Weighted cluster bounds for the Emery model on the CuO₂ plane

Spin-½ holes move on an infinite two-dimensional lattice with sites A, B and C in each cell. A is copper, and the rest oxygen. Each cell's bonds, with the far end's cell offset in brackets, are A–B, A–C, B–A(1,0), C–A(0,1). Coordination numbers are 4 for A, and 2 for B and C.

  H = −Σ_bonds t T_ij + Σ_sites [U d_i + ε n_i],

with T_ij = Σ_σ (c†_iσ c_jσ + h.c.), n_i = n_i↑ + n_i↓ and d_i = n_i↑ n_i↓. Here t = 1; U = 6, ε = 0 on A; U = 3, ε = 1 on B and C. There are n = 1/3 holes per site, or 1 per cell, and e is the ground-state energy per site. How well do clusters of 2 to 8 sites, and stars, bound e from below?

Bounds are rounded outwards (lower ones down, upper ones up), and levels are rounded down unless marked “about”. Unless stated otherwise, gaps and percentages come from the printed numbers.

Single bonds. Sharing each site's terms equally among its bonds writes H − μ Σ n_i, with μ = −2.4, as a sum of two-site operators h.
  4 per cell (1 = A, 2 = B): h = −T_12 + 1.5(d_1 + d_2) + 0.6 n_1 + 1.7 n_2. Its covalent and two ionic singlets form [[2.3, −√2, −√2], [−√2, 2.7, 0], [−√2, 0, 4.9]]. With N = 0 to 4 holes the lowest levels are 0, 1.15 − 0.05√521 ≥ 0.0087, 0.7757, 4.95 − 0.05√521 ≥ 3.8087 and 7.6.
A cell has ⟨Σ n_i⟩ = 1, so e ≥ [4 × (0) − 2.4]/3 = −0.8000.

Stars. Give each site its own terms, with μ = −0.5, and half of each of its bonds. Its neighbours then enter through a single orbital 2, with hopping ½√(Σt²).
  A: Σt² = 4 × 1², so h = −T_12 + 6 d_1 + 0.5 n_1, with lowest levels 0, 0.25 − 0.25√17 ≥ −0.7808, −1.2908, 3.75 − 0.25√185 ≥ 0.3496 and 7 for N = 0 to 4.
  B and C: Σt² = 2 × 1², so h = −√0.5 T_12 + 3 d_1 + 1.5 n_1, with lowest levels 0, 0.75 − 0.25√17 ≥ −0.2808, −0.5322, 3.75 − 0.25√89 ≥ 1.3915 and 6 for N = 0 to 4.
So e ≥ [−1.2908 + 2 × (−0.5322) − 0.5]/3 ≥ −0.9518.

Upper bounds come from trial states. Uncorrelated sites, filled at random so as to minimize just the on-site terms, have energy 0. A Hartree–Fock state in a doubled cell (local spins up to 0.29, hardly any net spin) gives e ≤ −0.5308. Separate strips holding 15/16 of the bonds, in matrix-product states of bond dimension 50, give e ≤ −0.5068. A gap is the distance from a lower bound to −0.5308, relative to the energy 0.5308 gained over the uncorrelated sites.

Anderson's clusters. Averaging a ground state over the lattice's symmetries keeps its energy and gives equivalent terms equal means. The equivalent sites are B ~ C. So if a cluster operator h has the same total coefficient, for each type of term, as one cell of H − μ Σ n_i, then 3e − μ = ⟨h⟩, which is at least the lowest level λ of h over all sectors of particle number and Sᶻ. Each bound has its own best μ, and a cluster's means refer to a mixture of the lowest states of h with the right density. The table gives the lower bound on e when each total is shared equally, and when the shares are optimized. Sites are named by position, so B10 is site B of cell (1,0).
row | sites | shape | bonds | largest sector | equal weights | optimized | gap | seconds
(a) | A00 B00 C00 | path | 2 | 9 | −0.7908 | −0.7908 | 49% | <0.1
(b) | A00 B00 A10 | path | 2 | 9 | −0.7151 | −0.7151 | 35% | <0.1
(c) | B01 C10 A11 B11 | star | 3 | 36 | −0.7229 | −0.7229 | 36% | <0.1
(d) | A00 B00 C00 A01 | path | 3 | 36 | −0.7539 | −0.7001 | 32% | <0.1
(e) | B01 C10 A11 B11 C11 | star | 4 | 100 | −0.6933 | −0.6933 | 31% | <0.1
(f) | A01 B01 C10 A11 B11 C11 | tree | 5 | 400 | −0.7786 | −0.6878 | 30% | 0.4
(g) | B00 B01 A10 B10 C10 A11 B11 | tree | 6 | 1225 | −0.7114 | −0.6700 | 26% | 0.7
(h) | A01 B01 A10 C10 A11 B11 C11 | tree | 6 | 1225 | −0.7363 | −0.6441 | 21% | 0.9
(i) | A00 B00 C00 A01 B01 A10 C10 A11 | 8-ring | 8 | 4900 | −0.6194 | −0.6194 | 17% | 1
(j) | A01 B01 A10 C10 A11 B11 C11 A12 | tree | 7 | 4900 | −0.6915 | −0.6195 | 17% | 7
With equal weights (c), (d), (f), (g) and (h) each lose to some smaller cluster.

Number the sites as listed, from 1. Row (d) has bonds 12 13 34. Its optimized weights, at μ = −1.57, round to
  h = −0.6 T_12 − 1.81 T_13 − 1.59 T_34 + 3.73 d_1 + 2.27 d_4 + 0.62 d_2 + 5.38 d_3 + 0.72 n_2 + 4.42 n_3 + 0.94 n_1 + 0.63 n_4.
With 0, 1, 2, … holes the lowest levels are about 0.00, −0.530, −0.530, 0.21, 1.53, 3.86, 7.41, 14.75, 25.42. The proved minimum gives e ≥ [−0.5302 − 1.57]/3 ≥ −0.7001.

Row (f) has bonds 12 24 34 45 46. Its optimized weights, at μ = −1.42, round to
  h = −0.29 T_12 − 1.16 T_24 − 2.55(T_34 + T_45 + T_46)/3 − 0.26 d_1 + 6.26 d_4 + 2.29 d_2 + 3.71(d_3 + d_5 + d_6)/3 + 1.81 n_2 + 3.03(n_3 + n_5 + n_6)/3 + 0.18 n_1 + 1.24 n_4.
The levels are about 0.00, −0.643, −0.643, −0.637, −0.48, 0.68, 1.91, 3.80, 5.98, 8.16, 11.17, 16.33, 24.52. The proved minimum gives e ≥ [−0.6434 − 1.42]/3 = −0.6878.

Row (h) has bonds 12 25 34 45 56 57. In its certificate, at μ = −0.95, h is the sum over rows of the coefficient times the average of the operators.
operators | equal share | mean at equal shares (uncertified) | optimized coefficient, rounded
T_ij, total −4:
  T_12, T_34 | 1/3 | 0.67 | −1.42
  T_25, T_45 | 1/3 | 0.88 | −2.1
  T_56, T_57 | 1/3 | 0.66 | −0.48
d_i on A, total 6:
  d_1, d_3 | 2/3 | 0.003 | 1.44
  d_5 | 1/3 | 0.09 | 4.56
d_i on B and C, total 6:
  d_2, d_4 | 1/2 | 0.01 | 5.4
  d_6, d_7 | 1/2 | 0.002 | 0.6
n_i on B and C, total 3.9:
  n_2, n_4 | 1/2 | 0.35 | 3.85
  n_6, n_7 | 1/2 | 0.15 | 0.05
n_i on A, total 0.95:
  n_1, n_3 | 2/3 | 0.38 | 0.35
  n_5 | 1/3 | 0.76 | 0.6
The levels are about 0.00, −0.67, −0.982, −0.982, −0.946, −0.86, −0.56, −0.22, 0.21, 1.19, 2.77, 5.54, 9.75, 15.25, 21.70. The proved minimum gives e ≥ [−0.9822 − 0.95]/3 ≥ −0.6441. Equal weights let ⟨n_5⟩ exceed ⟨n_1⟩ by 0.38, and the optimum brings both to about 0.55.

Reweighting (h) gains 0.0922, or 45% of its gap at equal weights. By the unrounded bounds of separate runs, reweighting only n_i gives 67% of that gain, only d_i gives 51% and only T_ij gives 19%. Reweighting all but n_i gives 61%, all but d_i gives 84% and all but T_ij gives 86%.

The gap 0.1133 of (h) splits among the terms of H by the difference of their uncertified means:
term | coefficient per site | mean in the bound | in the best trial state | part of the gap
T_ij | −4/3 | 0.6286 | 0.5245 | 0.139
d_i on A | 2 | 0.0158 | 0.0118 | −0.008
d_i on B and C | 2 | 0.0055 | 0.0091 | 0.007
n_i on B and C | 2/3 | 0.2272 | 0.1902 | −0.025

Result: −0.6194 ≤ e ≤ −0.5308, a gap of 17%. The lower bound comes from row (i), by a separate certificate that is not shown.